The Hartree–Fock weight in 2-cyclopentenone, from energy moments

2-Cyclopentenone, C₅H₆O, has the SMILES O=C1C=CCC1, whose order numbers its heavy atoms. Its heavy atoms are held planar, with these (x, y, z) in Å and their images under x → −x: O1 (0, −2.54, −0.08), C2 (0, −1.33, 0.04), C3 (0, −0.56, 1.31), C4 (0, 0.76, 1.05), C5 (0, 1.08, −0.43), C6 (0, −0.31, −1.11), H on C5 (0.88, 1.68, −0.70), H on C6 (−0.88, −0.48, −1.74). The other hydrogens lie on the outer bisectors, with C–H = 1.09 Å. π means odd in x. Ĥ is the Coulomb Hamiltonian of 8 π electrons (36 more are frozen) in 8 orbitals: π₁² π₂² π₃² π₄² of Hartree–Fock (RHF) in cc-pVDZ, and the 4 virtual π combinations closest to the STO-3G space. Its rounded integrals define a finite-basis problem, not the continuum one. Energies are in mEh, with totals counted from E(RHF) = −267.704 Eh. The Fock levels are π₁ −645 (35% on H), π₂ −544 (32% on H), π₃ −496 (32% on O1), π₄ −377 (42% on C3), π₅ 186 (36% on C4), π₆ 344 (34% on C3), π₇ 562 (49% on H) and π₈ 728 (45% on H). Percentages are uncertified weights of orbitals on atoms (all H together) and, below, of vectors in excitations i → a of the RHF determinant (only the largest are listed).

ψ is the lowest of 1764 ¹A′ states (in Cs), with energy E₀. Bound w = |⟨Φ|ψ⟩|², for the RHF determinant Φ, from its Lanczos coefficients a_k (diagonal) and b_k, which encode its energy moments, and a sharp floor under the second level. Bounds are rounded outwards. Widths are taken from the printed bounds; other table entries, intermediate steps and diagnostics use unrounded values.

As exceptions, (V/D)², the share of the variance and the share of the slack come from the printed numbers.

The second ¹A′ level (20% π₄ → π₅), rounded down, is β = 315. A verified Cholesky factorization of Ĥ − β plus a rank-one term proves that only ψ lies below it (this step needs the whole matrix, and is not timed below). So w is Φ's whole weight below 315. These are the heaviest excitations in ψ, each with the norm V and mean energy D of its part of ĤΦ, and the first-order weight (V/D)² (all uncertified):
excitation | coupling V | energy D | (V/D)² | weight in ψ
π₄² → π₅² | 76 | 677 | 0.013 | 0.014
π₃ π₄ → π₅ π₆ | 70 | 1053 | 0.0044 | 0.0079
π₄² → π₅ π₆ | 46 | 930 | 0.0024 | 0.0060
π₄² → π₆² | 65 | 964 | 0.0045 | 0.0042
π₂ π₃ → π₅ π₆ | 53 | 1388 | 0.0015 | 0.0035

Their V² make up 29% of the variance, b₁² = 262.73². With a₁ = 0, Cantelli's inequality gives w ≥ 315²/(315² + 262.73²) ≈ 0.589. Next, a₂ = 1199.51, so the Ritz values are 599.755 ∓ √(599.755² + 262.73²) = −55.02 and 1254.53. As E₀ is below the first, averaging (Ĥ − 1254.53)² in Φ gives w ≤ (262.73² + 1254.53²)/1309.55² ≈ 0.958 (Gauss). For the other side, the pivots of the Lanczos matrix minus β start from d₁ = −315, with d₂ = 1199.51 − 315 + 262.73²/315 = 1103.6. Closing the chain with a* = β + b₂²/d₂ = 315 + 558.87²/1103.6 = 598.0 makes β an eigenvalue, with the levels −83.7, 315 and 1566.2 (Gauss–Radau) and the lowest eigenvector (1, −0.3185, 0.2611). No spectrum with these moments has less weight below β (Chebyshev–Markov–Stieltjes), so w ≥ 1/(1 + 0.3185² + 0.2611²) ≈ 0.854.

Repeating this for 9 steps (13 ms to find a_k and b_k), the lowest levels also enclose E₀ (Lehmann, Ritz). The last column uses the uncertified w = 0.92619:
k | a_k | b_k | d_k | a* | E₀ ≥ | E₀ ≤ | w ≥ | w ≤ | width/(1 − w)
1 | 0 | 263 | −315 | 96 | −219.2 | 0 | 0.589 | 1 | 5.6
2 | 1200 | 559 | 1104 | 598 | −83.7 | −55.0 | 0.854 | 0.958 | 1.4
3 | 1668 | 831 | 1070 | 960 | −70.6 | −63.7 | 0.905 | 0.939 | 0.46
4 | 2325 | 997 | 1365 | 1042 | −67.6 | −65.7 | 0.920 | 0.932 | 0.16
5 | 2387 | 1339 | 1344 | 1649 | −66.96 | −66.33 | 0.9246 | 0.9293 | 0.064
6 | 2694 | 1223 | 1045 | 1746 | −66.83 | −66.60 | 0.9256 | 0.9276 | 0.027
7 | 2975 | 1301 | 1229 | 1692 | −66.776 | −66.700 | 0.92599 | 0.92675 | 0.010
8 | 2873 | 1395 | 1181 | 1962 | −66.762 | −66.734 | 0.92612 | 0.92643 | 0.0042
9 | 2861 | 1126 | 899 | 1725 | −66.7578 | −66.7497 | 0.92616 | 0.92627 | 0.0015

At k = 3, 62% of the slack is in the lower bound, whose spectrum puts 0.058 at 315. The true second level has 4.5×10⁻⁷, and the heaviest excited levels have 0.011 at 322 (70% π₄ → π₅), 0.0061 at 570 (33% π₃ → π₆) and 0.0065 at 596 (43% π₂ → π₆), uncertified. Lowering β to 124 or 10 would leave w ≥ 0.834 or 0.547. Knowing E₀ = −66.76 would give Eckart's w ≥ 315/381.76 ≈ 0.825, and Gordon's w ≤ 1/(1 + (66.76/262.73)²) ≈ 0.940, and then [0.912, 0.930] at k = 2, [0.9234, 0.9276] at k = 3 and [0.9256, 0.9267] at k = 4.

Varying O1–C2 (moving its two sides rigidly), with new orbitals each time:
O1–C2 | b₁ | a₂ | b₂ | β | w ≥ (Cantelli) | w at k = 2 | w later | heaviest excitation
1.10 Å | 264 | 1247 | 540 | 349 | 0.635 | [0.878, 0.961] | [0.9339, 0.9371] at k = 5 | 1.6% π₄² → π₅²
1.22 Å | 263 | 1200 | 559 | 315 | 0.589 | [0.854, 0.958] | [0.9246, 0.9293] at k = 5 | 1.4% π₄² → π₅²
1.30 Å | 261 | 1180 | 572 | 275 | 0.526 | [0.828, 0.958] | [0.9175, 0.9207] at k = 6 | 1.4% π₄² → π₅²
1.50 Å | 250 | 1191 | 581 | 197 | 0.382 | [0.770, 0.961] | [0.9048, 0.9080] at k = 7 | 2.0% π₄² → π₅²

So w falls at each step from 1.10 Å to 1.50 Å.